Ising model on the square lattice, with J₁, J₂, J₃, J₄ and J₇

The infinite square lattice consists of the integer points (x, y), with metric R² = x² + y². Each site has a spin σ = ±1, and H = Σ J σᵢσⱼ, counting each pair once, with couplings labelled by symmetry class.

class | R² | example | pairs per site
1 | 1 | (0,0) to (1,0) | 2
2 | 2 | (0,0) to (1,1) | 2
3 | 4 | (0,0) to (2,0) | 2
4 | 5 | (0,0) to (2,1) | 4
7 | 10 | (0,0) to (3,1) | 4

Bound the ground-state energy per site, E₀, for (J₁, J₂, J₃, J₄, J₇) = (5, 1, 1, 1, 1), (−20, 11, 7, 10, −9), (−5, 1, 1, −1, 1) and (4, −1, 2, −1, 1).

With spatial averages C = ⟨σᵢσⱼ⟩, the energy per site is E = 2J₁C₁ + 2J₂C₂ + 2J₃C₃ + 4J₄C₄ + 4J₇C₇. An inequality that holds in every state of a small cluster can be averaged over all the cluster's symmetry images. That makes it a linear constraint on these moments in any configuration, periodic or not. Below, a, b, c, … are the values on a cluster's sites, in order, and brackets give the classes of their pairs. Each step adds a constraint that the last optimum violates, and minimizes E again. The steps were picked from a wider search, with the final certificate known.

For (5, 1, 1, 1, 1), E = 10C₁ + 2C₂ + 2C₃ + 4C₄ + 4C₇. Term by term, E ≥ −22 at the moments (C₁, C₂, C₃, C₄, C₇) = (−1, −1, −1, −1, −1).
On the triangle a (0,0), b (1,0), c (3,1) [ab in class 1; bc in 4; ac in 7], ⟨(a+b+c)²⟩ = 3 + 2C₁ + 2C₄ + 2C₇ ≥ 1, as the sum is odd, so L₁ = 1 + C₁ + C₄ + C₇ ≥ 0. It was −2 at the last optimum; now linear programming gives E ≥ −14 at (−1, −1, −1, −1, 1).
On the straight row a (0,0), b (1,0), c (2,0) [ab, bc in 1; ac in 3], (a+b+c)² ≥ 1 gives L₂ = 1 + 2C₁ + C₃ ≥ 0. It was −2; now E ≥ −10 at (−1, −1, 1, −1, 1).
On (0,0), (1,0), (0,1) [ab, ac in 1; bc in 2], (a+b+c)² ≥ 1 gives L₃ = 1 + 2C₁ + C₂ ≥ 0. It was −2; now E ≥ −8 at (0, −1, −1, −1, 0).
On (0,0), (3,1), (1,2) [ac, bc in 4; ab in 7], (a+b+c)² ≥ 1 gives L₄ = 1 + 2C₄ + C₇ ≥ 0. It was −1, but (0, −1, −1, 0, −1) still reaches −8.
On (0,0), (3,1), (0,2) [ac in 3; ab, bc in 7], (a+b+c)² ≥ 1 gives L₅ = 1 + C₃ + 2C₇ ≥ 0. It was −2; now E ≥ −22/3 at (−1/3, −1/3, −1/3, −1/3, −1/3).
On a (0,0), b (1,0), c (2,0), d (−1,1), e (0,1) [ab, ae, bc, de in 1; ad, be in 2; ac in 3; bd, ce in 4; cd in 7], ⟨(a+b+c+d+e)²⟩ = 5 + 8C₁ + 4C₂ + 2C₃ + 4C₄ + 2C₇ ≥ 1, so L₆ = 2 + 4C₁ + 2C₂ + C₃ + 2C₄ + C₇ ≥ 0. It was −4/3; now E ≥ −34/5 at (−3/5, 1/5, 1/5, 1/5, −3/5).
On a (1,−1), b (−1,0), c (0,0), d (2,1), e (0,2) [bc in 1; ac in 2; ce in 3; ab, ad, be, cd, de in 4; ae, bd in 7], ⟨(b+c+d−a−e)²⟩ = 5 + 2C₁ − 2C₂ − 2C₃ − 6C₄ + 4C₇ ≥ 1, so L₇ = 2 + C₁ − C₂ − C₃ − 3C₄ + 2C₇ ≥ 0. It was −4/5; now E ≥ −20/3 at (−2/3, 1/3, 1/3, 0, −1/3).
The certificate is E + 20/3 = (17/6)L₁ + (4/3)L₂ + (1/2)L₃ + (5/6)L₆ + (1/6)L₇, in which no term is negative. From above, a search of periodic cells suggests σ = −1 only where 3x + 2y ≡ 0, 1, 2 mod 6 (6-site cell). Per cell 10 of 12, 4 of 12, 4 of 12, 12 of 24 and 16 of 24 pairs are antiparallel, which matches the optimum, so E₀ = −20/3.
Relative to the ordering energy (a uniformly random configuration’s energy minus this one’s), 20/3, the gap went 230%, 110%, 50%, 20%, 20%, 10%, 2.0%, 0, and dropping one constraint reopens it to 24% (L₁), 22% (L₂), 3.3% (L₃), 10% (L₆) or 2.0% (L₇). For general couplings the multipliers are (7J₁ − 14J₂ − 14J₃ + 18J₄ − 8J₇)/6 on L₁, (2J₁ − 4J₂ + 2J₃ − 4J₇)/3 on L₂, (3J₁ − 2J₂ − 6J₃ + 2J₄ − 8J₇)/2 on L₃, (10J₂ + 10J₃ + 16J₇ − 5J₁ − 6J₄)/6 on L₆ and (2J₂ + 2J₃ + 8J₇ − J₁ − 6J₄)/6 on L₇. Varying J₃ alone, the proof holds for 1/2 ≤ J₃ ≤ 7/6. Below 1/2 the structure is beaten by σ = −1 only where x + y ≡ 0 mod 2 (2-site √2×√2 cell), with moments (−1, 1, 1, −1, 1).

For (−20, 11, 7, 10, −9), E = −40C₁ + 22C₂ + 14C₃ + 40C₄ − 36C₇. With L₁ to L₇, E ≥ −152 at (1, −1, −1, −1, 1).
On the sites of L₁, (b+c−a)² ≥ 1 gives L₈ = 1 − C₁ + C₄ − C₇ ≥ 0. It was −2; now E ≥ −76 at (1, −1, −1, 0, 0).
On the sites of L₂, (a−b+c)² ≥ 1 gives L₉ = 1 − 2C₁ + C₃ ≥ 0. It was −2; now E ≥ −72 at (0, −1, −1, 0, 1).
On the sites of L₅, (a−b+c)² ≥ 1 gives L₁₀ = 1 + C₃ − 2C₇ ≥ 0. It was −2; now E ≥ −740/11 at (3/11, −1, −5/11, −5/11, 3/11).
On (0,0), (2,0), (1,2) [ab in 3; ac, bc in 4], (a+b+c)² ≥ 1 gives L₁₁ = 1 + C₃ + 2C₄ ≥ 0. It was −4/11; now E ≥ −196/3 at (1/3, −1, −1/3, −1/3, 1/3).
On (0,0), (2,1), (1,2) [bc in 2; ab, ac in 4], (a+b+c)² ≥ 1 gives L₁₂ = 1 + C₂ + 2C₄ ≥ 0. It was −2/3; now E ≥ −60 at (1/2, −1, 0, 0, 1/2).
On the sites of L₃, (b+c−a)² ≥ 1 gives L₁₃ = 1 − 2C₁ + C₂ ≥ 0. It was −1; now E ≥ −152/3 at (1/3, −1/3, −1/3, −1/3, 1/3).
On the centred square a (0,−1), b (−1,0), c (0,0), d (1,0), e (0,1) [ac, bc, cd, ce in 1; ab, ad, be, de in 2; ae, bd in 3], ⟨(a+b−c+d+e)²⟩ = 5 − 8C₁ + 8C₂ + 4C₃ ≥ 1, so L₁₄ = 1 − 2C₁ + 2C₂ + C₃ ≥ 0. It was −2/3; now E ≥ −228/5 at (1/5, −1/5, −1/5, −2/5, 2/5).
The certificate is E + 228/5 = (124/5)L₈ + (28/5)L₁₀ + (4/5)L₁₁ + (34/5)L₁₂ + (38/5)L₁₄. Take σ = −1 only where 3x − y ≡ 0, 1, 2, 3, 4 mod 10 (10-site √10×√10 cell). Per cell 8 of 20, 12 of 20, 12 of 20, 28 of 40 and 12 of 40 pairs are antiparallel, which matches the optimum, so E₀ = −228/5.
Relative to the ordering energy, 228/5, the gap went 233%, 67%, 58%, 48%, 43%, 32%, 11%, 0, and dropping one constraint reopens it to 75% (L₈), 18% (L₁₀), 0.88% (L₁₁), 10% (L₁₂) or 11% (L₁₄). The simpler choice of σ = +1 only where y ≡ 0 mod 3 (3-site cell) has moments (1/3, −1/3, 1/3, −1/3, 1/3), so the certificate's nonzero terms are L₁₀ = 2/3 and L₁₁ = 2/3, and it lies (28/5)·(2/3) + (4/5)·(2/3) = 64/15 above the lower bound.

For (−5, 1, 1, −1, 1), E = −10C₁ + 2C₂ + 2C₃ − 4C₄ + 4C₇. With L₁ to L₁₄, E ≥ −9 at (1/2, 0, 0, 1/2, −1/2).
On the sites of L₁, (a−b+c)² ≥ 1 gives L₁₅ = 1 − C₁ − C₄ + C₇ ≥ 0. It was −1/2; now E ≥ −7 at (1/2, 0, 0, 1, 1/2).
On the sites of L₄, (a+b−c)² ≥ 1 gives L₁₆ = 1 − 2C₄ + C₇ ≥ 0. It was −1/2, but (1/2, 0, 0, 1/2, 0) still reaches −7.
On the sites of L₆, ⟨(a−b+c+d−e)²⟩ = 5 − 8C₁ + 4C₂ + 2C₃ − 4C₄ + 2C₇ ≥ 1, so L₁₇ = 2 − 4C₁ + 2C₂ + C₃ − 2C₄ + C₇ ≥ 0. It was −1; now E ≥ −34/5 at (3/5, 1/5, 1/5, −1/5, −3/5).
On the sites of L₇, ⟨(a+b−c+d+e)²⟩ = 5 − 2C₁ − 2C₂ − 2C₃ + 6C₄ + 4C₇ ≥ 1, so L₁₈ = 2 − C₁ − C₂ − C₃ + 3C₄ + 2C₇ ≥ 0. It was −4/5; now E ≥ −20/3 at (2/3, 1/3, 1/3, 0, −1/3).
The certificate is E + 20/3 = (4/3)L₉ + (1/2)L₁₃ + (17/6)L₁₅ + (5/6)L₁₇ + (1/6)L₁₈. Take σ = −1 only where y ≡ 0, 1, 2 mod 6 (6-site cell). Per cell 2 of 12, 4 of 12, 4 of 12, 12 of 24 and 16 of 24 pairs are antiparallel, which matches the optimum, so E₀ = −20/3.
Relative to the ordering energy, 20/3, the gap went 35%, 5.0%, 5.0%, 2.0%, 0, and dropping one constraint reopens it to 22% (L₉), 3.3% (L₁₃), 17% (L₁₅), 5.0% (L₁₇) or 2.0% (L₁₈). As C₇ = −1/3 − (1/3)L₉ − L₁₃ − (1/3)L₁₅ + (2/3)L₁₇ + (1/3)L₁₈, any configuration within ε of E₀ has −1/3 − 2ε ≤ C₇ ≤ −1/3 + 2ε.

For (4, −1, 2, −1, 1), E = 8C₁ − 2C₂ + 4C₃ − 4C₄ + 4C₇. With L₁ to L₁₈, E ≥ −58/7 at (−1/7, 1, −5/7, 3/7, −1/7).
On (0,0), (1,0), (2,1) [ab in 1; bc in 2; ac in 4], (a+b−c)² ≥ 1 gives L₁₉ = 1 + C₁ − C₂ − C₄ ≥ 0. It was −4/7; now E ≥ −22/3 at (−1/3, 1/3, −1/3, 1/3, −1/3).
The certificate is E + 22/3 = 3L₂ + (4/3)L₅ + (1/3)L₇ + (2/3)L₁₆ + (5/3)L₁₉. Take σ = +1 only where x − y ≡ 0 mod 3 (3-site cell). Per cell 4 of 6, 2 of 6, 4 of 6, 4 of 12 and 8 of 12 pairs are antiparallel, which matches the optimum, so E₀ = −22/3.
Relative to the ordering energy, 22/3, the gap went 13%, 0, and dropping one constraint reopens it to 36% (L₂), 36% (L₅), 3.6% (L₇), 6.6% (L₁₆) or 13% (L₁₉). For general couplings the multipliers are J₁ + J₂ on L₂, (2J₃ + 2J₄ + 4J₇ − J₁ − 2J₂)/3 on L₅, (2J₁ + J₂ − 4J₃ + 2J₄ + 4J₇)/3 on L₇, (2J₂ + 4J₃ − 2J₁ − 8J₄ − 4J₇)/3 on L₁₆ and (4J₃ − 2J₁ − 7J₂ − 2J₄ − 4J₇)/3 on L₁₉. Varying J₃ alone, the proof holds for 3/2 ≤ J₃ ≤ 9/4. Below 3/2 the structure is beaten by σ = −1 only where x − y ≡ 0, 1, 3, 6 mod 8 (8-site cell), with moments (−1/2, 1/2, 0, 0, −1/2).

The searches whose results were kept took 0.02 s, with candidate clusters and inequalities already listed.